Uncertainty principles compared for a linear-plus-quartic potential in three dimensions

A particle in three dimensions has H = −∇² + V with V = r⁴/2 − 4r (ħ²/2m = 1). E₀ is its lowest energy with angular momentum ℓ = 1. Find which inequalities for the kinetic energy T bound E₀, and how well.

Bounds are rounded outwards (lower ones down, upper ones up). Gaps and percentages come from the rounded numbers as printed.

Writing ψ = rYf(r), with Y a spherical harmonic, makes f a radial function in 5 dimensions, with ∇²f = f″ + 4f′/r and weight r⁴.

The radial field r^q has divergence (q + 4)r^(q − 1), so Cauchy–Schwarz gives 4T⟨r^(2q)⟩ ≥ (q + 4)²⟨r^(q − 1)⟩². The power means ⟨r^k⟩^(1/k) grow with k.

Hardy, q = −1. T ≥ (9/4)⟨1/r²⟩, so H ≥ U = r⁴/2 − 4r + 9/(4r²), and
  r²(U + 31/12) = r⁶/2 − 4r³ + 31r²/12 + 9/4 = r(r − 7/5)²(r³/2 + 7r²/5 + 147r/50 + 186/125) + (1481/1500)(r − 3/2)² + 569r/12500 + 57/2000 ≥ 0
gives E₀ ≥ −31/12 > −2.59.

Coulomb, q = 0. With s = 1/⟨1/r⟩, T ≥ 4/s². But ⟨r⟩ ≥ s points the wrong way for −4r, so the minimum of s⁴/2 − 4s + 4/s², about −1.695, is not shown to be a bound.

Heisenberg, q = 1. With s = √⟨r²⟩, T ≥ 25/(4s²), while ⟨r⁴⟩ ≥ s⁴ and ⟨r⟩ ≤ s. So ⟨H⟩ ≥ F = s⁴/2 − 4s + 25/(4s²), and
  s²(F + 11/15) = s⁶/2 − 4s³ + 11s²/15 + 25/4 = s(s − 31/20)²(s³/2 + 31s²/20 + 2883s/800 + 13791/4000) + (530563/192000)(s − 3/2)² + 2731s/400000 + 8311/256000 ≥ 0
gives E₀ ≥ −11/15 > −0.74.

Upper bound. The mean energy of any trial state is at least E₀. The state f = e^(−a²r²/2) has ⟨rⁿ⁺²⟩/⟨rⁿ⟩ = (n + 5)/(2a²) and ⟨r⟩ = 8/(3√π·a), and kinetic energy 5a²/2. So ⟨H⟩ = 5a²/2 + 35/(8a⁴) − 32/(3√π·a), which has a minimum near a = 1.11, and a = 7/6 gives E₀ ≤ 245/72 + 810/343 − 64/(7√π) < 0.61.

So −0.74 ≤ E₀ ≤ 0.61, a gap of 33% of the height above the bottom of the well (4.12). Numerically (uncertified) E₀ ≈ 0.344. On the same scale the lower bounds −2.59 and −0.74 miss it by 71% and 26%, and the upper by 6.5%.